Replacing the long-range repulsion in a 10-dot piece of the square lattice by a short-range lower bound

The dots, with one orbital each, lie on a square grid:

 1   2
 3   4   5
     6   7   8
         9  10

The 12 nearest-neighbour bonds are 1–2, 3–4–5, 6–7–8, 9–10, 1–3, 2–4, 4–6, 5–7, 7–9 and 8–10. The Hamiltonian is H = −t Σ hᵢⱼ + U Σ nᵢ↑nᵢ↓ + Σ Vᵢⱼnᵢnⱼ, where hᵢⱼ = Σσ (c†ᵢσ cⱼσ + h.c.) hops along a bond. Here t = 1 and U = 4, so energies are in units of t. The last sum has each pair of dots once. At r spacings apart, Vᵢⱼ is 1/r rounded to 0.01.

E₀ is the lowest energy of this finite extended Hubbard model with four electrons. How much of the repulsion can a short-range model keep, while staying below it as an operator?

Bounds are rounded outwards (lower ones down, upper ones up), and the uniform repulsion W is rounded down. Errors come from the printed numbers.

Up to one-body terms the repulsion is ½Σᵢⱼ Vᵢⱼnᵢnⱼ, with Vᵢᵢ = U. Its rows for inequivalent dots are:
dot 1: 4.00, 1.00, 1.00, 0.71, 0.45, 0.45, 0.35, 0.28, 0.28, 0.24
dot 2: 1.00, 4.00, 0.71, 1.00, 0.71, 0.50, 0.45, 0.35, 0.32, 0.28
dot 4: 0.71, 1.00, 1.00, 4.00, 1.00, 1.00, 0.71, 0.45, 0.45, 0.35
dot 5: 0.45, 0.71, 0.50, 1.00, 4.00, 0.71, 1.00, 0.71, 0.50, 0.45

Put xᵢ = nᵢ − ρᵢ, with ρ = (0.46, 0.41, 0.41, 0.51, 0.21, 0.21, 0.51, 0.41, 0.41, 0.46) rounded from the symmetry-averaged density of H's numerical ground state, so that Σxᵢ = 0; all eigenvalues below are on such neutral vectors. If V − W is positive semidefinite on them, dropping ½x·(V − W)x can only lower the energy. This is Onsager's argument, and it leaves the repulsion W and a one-body potential. The simpler model's ground state, tried in the full H, also gives an upper bound. A uniform on-site W can be as large as V's least eigenvalue, 2.633, whose charge pattern is (0.20, −0.20, −0.20, 0.52, −0.32, −0.32, 0.52, −0.20, −0.20, 0.20). With W = 2.63, the dropped term's mean in H's numerical ground state is spread over V's eigenvectors as follows.

eigenvalue v | ⟨x²⟩ along it | ½(v − 2.63)⟨x²⟩
2.633 | 0.3873 | 0.001
2.683 | 0.4261 | 0.011
2.850 | 0.3487 | 0.038
3.008 | 0.2597 | 0.049
3.133 | 0.3562 | 0.090
3.260 | 0.3233 | 0.102
3.602 | 0.2531 | 0.123
3.938 | 0.2164 | 0.142
5.273 | 0.0686 | 0.091

A small semidefinite program then chooses, for each of three ranges, a W that is positive semidefinite on neutral vectors and makes that mean nearly least, and V − W ⪰ 0 is checked exactly after rounding. The table has one entry of each symmetry class where some W isn't 0.

dot or pair | V | W on-site | W up to one bond | W up to two bonds
1 | 4.00 | 2.60 | 3.42 | 3.75
2 | 4.00 | 2.87 | 3.13 | 3.63
4 | 4.00 | 2.34 | 2.89 | 3.42
5 | 4.00 | 3.04 | 2.79 | 3.27
1–2 | 1.00 | 0 | 0.33 | 0.73
2–4 | 1.00 | 0 | 0.13 | 0.56
4–5 | 1.00 | 0 | 0.09 | 0.36
1–4 | 0.71 | 0 | 0 | 0.35
2–3 | 0.71 | 0 | 0 | 0.38
2–5 | 0.71 | 0 | 0 | 0.18
2–6 | 0.50 | 0 | 0 | −0.03
4–7 | 0.71 | 0 | 0 | 0.15
5–6 | 0.71 | 0 | 0 | −0.01

Each interacting model's energy is certified by Cholesky factorization in every spin sector, in about 0.3 s. The best determinant found, which breaks spin symmetry with |n↑ − n↓| up to 0.21, gives −4.301, which is 0.493 above the last row's upper bound. Errors are measured from that bound, as shares of this correlation energy.

W | largest eigenvalue of V − W | dropped term's mean in H's state | Σ⟨nᵢ↑nᵢ↓⟩ in the simpler model | E₀ ≥ | E₀ ≤ | lower bound's error
none (Hartree) | 5.27 | 4.117 | 0.41 | −9.334 | −4.213 | 921%
uniform on-site | 2.64 | 0.647 | 0.20 | −5.473 | −4.759 | 138%
on-site | 2.59 | 0.543 | 0.20 | −5.365 | −4.764 | 116%
up to one bond | 1.64 | 0.229 | 0.18 | −5.035 | −4.782 | 49%
up to two bonds | 0.12 | 0.045 | 0.17 | −4.840 | −4.794 | 9.3%
all of V | 0.00 | 0.000 | 0.17 | −4.795 | −4.794 | –

Cutting V off in the fluctuations x, while keeping the one-body potential, isn't safe. Taking U alone or U and the bonds' Vᵢⱼ as W leaves least eigenvalues of −1.37 and −1.26 in V − W, and gives energies of about −3.656 and −4.587, both above E₀.